Do 4pσ and 4fσ cross in NeF¹⁸⁺?

An electron in ℝ³ has H = −½Δ − 10/r_A − 9/r_B in atomic units, with A and B fixed R apart. In ξ = (r_A+r_B)/R and η = (r_B−r_A)/R, the level 4pσ has axial angular momentum m = 0, 2 nodes in ξ and one node in η, and 4fσ has m = 0, no node in ξ and 3 nodes in η (the names are those of the united atom). Are their energies E(R) ever equal?

Bounds are rounded outwards (lower ones down, upper ones up). The column "apart by at least" and the percentage come from the printed bounds.

4pσ starts from charge 19's 4p as −361/32 − (1083/16)R². 3sσ and 4pσ never cross, so at large R they end at −50/9 (n = 3 on A) and −9/2 (n = 3 on B), 4pσ with parabolic numbers n₁ = 2, n₂ = 0. There it is about −9/2 − 10/R + 10/R².
4fσ starts from charge 19's 4f as −361/32 − (361/112)R². 1sσ, 2pσ, 3dσ and 4fσ never cross, so at large R they end at −50 (n = 1 on A), −81/2 (n = 1 on B), −25/2 (n = 2 on A) and −81/8 (n = 2 on B), 4fσ with parabolic numbers n₁ = 0, n₂ = 1. There it is about −81/8 − 10/R − 10/(3R²).
These series put 4pσ lower at small R and 4fσ lower at large R.

With E = −2p²/R², 2r_Ar_B(H−E) is the sum of X = −∂(ξ²−1)∂ + p²(ξ²−1) − 19Rξ on ξ > 1 and Y = −∂(1−η²)∂ + p²(1−η²) − Rη on |η| < 1. 4pσ pairs X's third eigenvalue α with Y's second β, and 4fσ the lowest with the fourth. As α + β grows with p and vanishes at the level, a level is above a trial energy exactly when its α + β > 0 there. On Laguerre and Legendre series, X and Y are diagonal plus a sum of squares. Dropping the squares beyond a cut gives exact floors under α and β, and zeroing the coefficients beyond it gives ceilings.
At R = 0.3 and p = 0.73, 4pσ has α ≤ −2.5 and β ≤ 2.3, so α + β ≤ −0.2; 4fσ has α ≥ −12.0 and β ≥ 12.2, so α + β ≥ 0.2. So 4pσ < −2(0.73/0.3)² < 4fσ.
At R = 0.5 and p = 1.22, 4pσ has α ≥ −2.2 and β ≥ 2.6, so α + β ≥ 0.4; 4fσ has α ≤ −13.1 and β ≤ 12.8, so α + β ≤ −0.3. So 4fσ < −2(1.22/0.5)² < 4pσ.
Hence they cross between 0.3 and 0.5. At 0.5, cuts at N Laguerre and L Legendre terms give:
N | L | 4fσ | 4pσ | apart by at least | time
4 | 5 | [−12.89, −12.29] | [−11.52, −11.51] | 0.77 | 6 ms

Bisecting [0.3, 0.5], with cuts that enclose each level to 1/30 of their difference before rounding:
R | 4pσ | 4fσ | lower | N, L (each the larger of the two levels')
0.4 | [−11.905, −11.904] | [−11.877, −11.875] | 4pσ | 5, 6
0.45 | [−11.72, −11.71] | [−12.07, −12.06] | 4fσ | 4, 6
0.42 | [−11.83, −11.82] | [−11.95, −11.94] | 4fσ | 4, 6
0.41 | [−11.867, −11.865] | [−11.912, −11.911] | 4fσ | 4, 6
0.405 | [−11.8852, −11.8850] | [−11.8935, −11.8934] | 4fσ | 5, 7
0.402 | [−11.897, −11.896] | [−11.884, −11.882] | 4pσ | 5, 6
0.404 | [−11.88894, −11.88892] | [−11.88991, −11.88990] | 4fσ | 6, 8
0.403 | [−11.8928, −11.8926] | [−11.8865, −11.8863] | 4pσ | 5, 7
A crossing lies in [0.403, 0.404], a range of 0.25%. The product RE falls as R grows, by the virial theorem, so the energy there is between 0.404×(−11.889)/0.403 ≥ −11.919 and 0.403×(−11.892)/0.404 ≤ −11.862, using long cuts for 4pσ's floor at 0.404 and its ceiling at 0.403.

There, uncertified, 4pσ has kinetic energy 10.4, ⟨ξ⟩ = 2.82 and ⟨η⟩ = −0.11 in its eigenfunctions of X and Y, and 4fσ has 13.3, 3.39 and −0.01, so the slopes differ by 2.9/0.403 ≈ 7.2. Both have m = 0, yet the non-crossing rule fails, because α is a further conserved quantity: about −2.40 for 4pσ and −12.5 for 4fσ.

Since RE falls, on a stretch [x, y] the difference 4pσ − 4fσ is at least (y × 4pσ's floor at y − x × 4fσ's ceiling at x)/y:
on [0.77, 1], (0.77×14.4 − 1×9.9)/1 ≥ 1.18;
on [0.67, 0.77], (0.67×13.4 − 0.77×10.6)/0.77 ≥ 1.05;
on [0.598, 0.67], (0.598×12.9 − 0.67×10.9)/0.67 ≥ 0.613;
on [0.55, 0.598], (0.55×12.5 − 0.598×11.2)/0.598 ≥ 0.296;
on [0.516, 0.55], (0.516×12.3 − 0.55×11.4)/0.55 ≥ 0.139;
on [0.5, 0.516], (0.5×12.3 − 0.516×11.46)/0.516 ≥ 0.458.
That excludes a crossing from 0.5 to 1.